Testing a bound from the variance for a quadratic-plus-quartic potential in three dimensions

(a) A particle in three dimensions has H = −∇² + V with V = r⁴/2 + r²/2 (ħ²/2m = 1). E₀ is its lowest energy with angular momentum ℓ = 2. Writing ψ = r²Yf(r), with Y a spherical harmonic, makes f a radial function in 7 dimensions, with ∇²f = f″ + 6f′/r and weight r⁶. The state f = (1 − r²)φ with φ = √r·e^(−r²) has mean energy η and variance σ². Let C = η − σ²/8, which is Temple's formula with the gap above φ in the isotonic problem whose lowest state is φ. Prove or refute the claim E₀ ≥ C.
(b) E₀ is its lowest energy with angular momentum ℓ = 3. Writing ψ = r³Yf(r), with Y a spherical harmonic, makes f a radial function in 9 dimensions, with ∇²f = f″ + 8f′/r and weight r⁸. The state f = (1 − r²/2)φ with φ = √r·e^(−r²) has mean energy η and variance σ². The rest is as in (a).

Bounds are rounded outwards (lower ones down, upper ones up), and in the proof C is rounded towards E₀. Percentages come from the rounded numbers as printed.

(a) For f = (1 − r²)φ with φ = √r·e^(−r²), (H − 14)f = (−r⁶/2 + 4r⁴ − 27r²/2 + 83/4 − 11/(4r²))φ. Averaging over the normalized φ², ⟨rⁿ⁺²⟩/⟨rⁿ⟩ = (n + 8)/4, so ⟨1/r⁴⟩ = 2/3, ⟨1/r²⟩ = 2/3, ⟨r²⟩ = 2, ⟨r⁴⟩ = 5, ⟨r⁶⟩ = 15, ⟨r⁸⟩ = 105/2, ⟨r¹⁰⟩ = 210 and ⟨r¹²⟩ = 945. Then
  ‖f‖² = ⟨r⁴ − 2r² + 1⟩ = 5 − 4 + 1 = 2
  (f, (H − 14)f) = ⟨r⁸/2 − 9r⁶/2 + 35r⁴/2 − 137r²/4 + 47/2 − 11/(4r²)⟩ = 105/4 − 135/2 + 175/2 − 137/2 + 47/2 − 11/6 = −7/12
  ‖(H − 14)f‖² = ⟨r¹²/4 − 4r¹⁰ + 59r⁸/2 − 515r⁶/4 + 351r⁴ − 2329r²/4 + 8077/16 − 913/(8r²) + 121/(16r⁴)⟩ = 945/4 − 840 + 6195/4 − 7725/4 + 1755 − 2329/2 + 8077/16 − 913/12 + 121/24 = 1825/48
so η = 14 + (−7/12)/2 = 329/24 and σ² = (1825/48)/2 − (7/24)² = 10901/576. So C = 329/24 − (10901/576)/8 = 52267/4608 > 11.34. Temple's inequality would need a proof that the rest of the spectrum in this sector lies above 329/24 + 8 = 521/24.

The state f = e^(−ar²/2) has ⟨rⁿ⁺²⟩/⟨rⁿ⟩ = (n + 7)/(2a), and kinetic energy 7a/2. So ⟨H⟩ = 7a/2 + 63/(8a²) + 7/(4a), which has a minimum near a = 1.75, and a = 5/3 gives E₀ ≤ 35/6 + 567/200 + 21/20 = 5831/600 < 9.72. That is less than C, so the claim is false.

A valid lower bound. For real W(r), integrating ‖f′ + Wf‖² by parts gives H = A†A + U, with A = d/dr + W and U = V + div W − W², where div W = W′ + 6W/r (it is enough to treat f that vanish near r = 0). As A†A ≥ 0, E₀ ≥ inf U, and a number lies under U if the difference can be written with no negative term. With W = br² + a, U = (1/2 − b²)r⁴ + (1/2 − 2ab)r² + 8br − a² + 6a/r, and inf U is largest near a = 0.982 and b = 0.703. For W = 11r²/16 + 1,
  div W = 11r/2 + 6/r and W² = 121r⁴/256 + 11r²/8 + 1
  U = 7r⁴/256 − 7r²/8 + 11r/2 − 1 + 6/r
  r(U − 28/3) = 7r⁵/256 − 7r³/8 + 11r²/2 − 31r/3 + 6 = (r − 4/3)²[(1/24)(r − 9)² + 7r³/256 + 11r²/384] + r⁴/384 + r³/72 ≥ 0
so E₀ ≥ 28/3 > 9.33.

So 9.33 ≤ E₀ ≤ 9.72, a gap of 4.0% of the height above the bottom of the well. Numerically (uncertified) E₀ ≈ 9.649. On the same scale the lower bound misses it by 3.3%, and the upper by 0.74%. C ≈ 11.343 lies above the numerical E₀ by 18% of that scale. The next level in this sector is near 17.7, against η ≈ 13.7.

(b) For f = (1 − r²/2)φ with φ = √r·e^(−r²), (H − 21)f = (−r⁶/4 + 9r⁴/4 − 7r² + 87/8 − 15/(4r²))φ. Averaging over the normalized φ², ⟨rⁿ⁺²⟩/⟨rⁿ⟩ = (n + 10)/4, so ⟨1/r⁴⟩ = 1/3, ⟨1/r²⟩ = 1/2, ⟨r²⟩ = 5/2, ⟨r⁴⟩ = 15/2, ⟨r⁶⟩ = 105/4, ⟨r⁸⟩ = 105, ⟨r¹⁰⟩ = 945/2 and ⟨r¹²⟩ = 4725/2. Then
  ‖f‖² = ⟨r⁴/4 − r² + 1⟩ = 15/8 − 5/2 + 1 = 3/8
  (f, (H − 21)f) = ⟨r⁸/8 − 11r⁶/8 + 23r⁴/4 − 199r²/16 + 51/4 − 15/(4r²)⟩ = 105/8 − 1155/32 + 345/8 − 995/32 + 51/4 − 15/8 = −1/16
  ‖(H − 21)f‖² = ⟨r¹²/16 − 9r¹⁰/8 + 137r⁸/16 − 591r⁶/16 + 1597r⁴/16 − 1353r²/8 + 10929/64 − 1305/(16r²) + 225/(16r⁴)⟩ = 4725/32 − 8505/16 + 14385/16 − 62055/64 + 23955/32 − 6765/16 + 10929/64 − 1305/32 + 75/16 = 6
so η = 21 + (−1/16)/(3/8) = 125/6 and σ² = 6/(3/8) − (1/6)² = 575/36. So C = 125/6 − (575/36)/8 = 5425/288 > 18.83. Temple's inequality would need a proof that the rest of the spectrum in this sector lies above 125/6 + 8 = 173/6.

The state f = e^(−ar²/2) has ⟨rⁿ⁺²⟩/⟨rⁿ⟩ = (n + 9)/(2a), and kinetic energy 9a/2. So ⟨H⟩ = 9a/2 + 99/(8a²) + 9/(4a), which has a minimum near a = 1.86, and a = 2 gives E₀ ≤ 9 + 99/32 + 9/8 = 423/32 < 13.22. That is less than C, so the claim is false.

A valid lower bound. For real W(r), integrating ‖f′ + Wf‖² by parts gives H = A†A + U, with A = d/dr + W and U = V + div W − W², where div W = W′ + 8W/r (it is enough to treat f that vanish near r = 0). With W = br² + a, U = (1/2 − b²)r⁴ + (1/2 − 2ab)r² + 10br − a² + 8a/r, and inf U is largest near a = 1.10 and b = 0.703. For W = 7r²/10 + 11/10,
  div W = 7r + 44/(5r) and W² = 49r⁴/100 + 77r²/50 + 121/100
  U = r⁴/100 − 26r²/25 + 7r − 121/100 + 44/(5r)
  r(U − 77/6) = r⁵/100 − 26r³/25 + 7r² − 4213r/300 + 44/5 = (r − 3/2)²[(r − 5)²(r/100 + 13/100) + 31r/400 + 103/200] + (1/4)(r − 9/8)² + 11r/4800 + 79/6400 ≥ 0
so E₀ ≥ 77/6 > 12.83.

So 12.83 ≤ E₀ ≤ 13.22, a gap of 3.0% of the height above the bottom of the well. Numerically (uncertified) E₀ ≈ 13.101. On the same scale the lower bound misses it by 2.1%, and the upper by 0.91%. C ≈ 18.837 lies above the numerical E₀ by 44% of that scale. The next level in this sector is near 21.8, against η ≈ 20.8.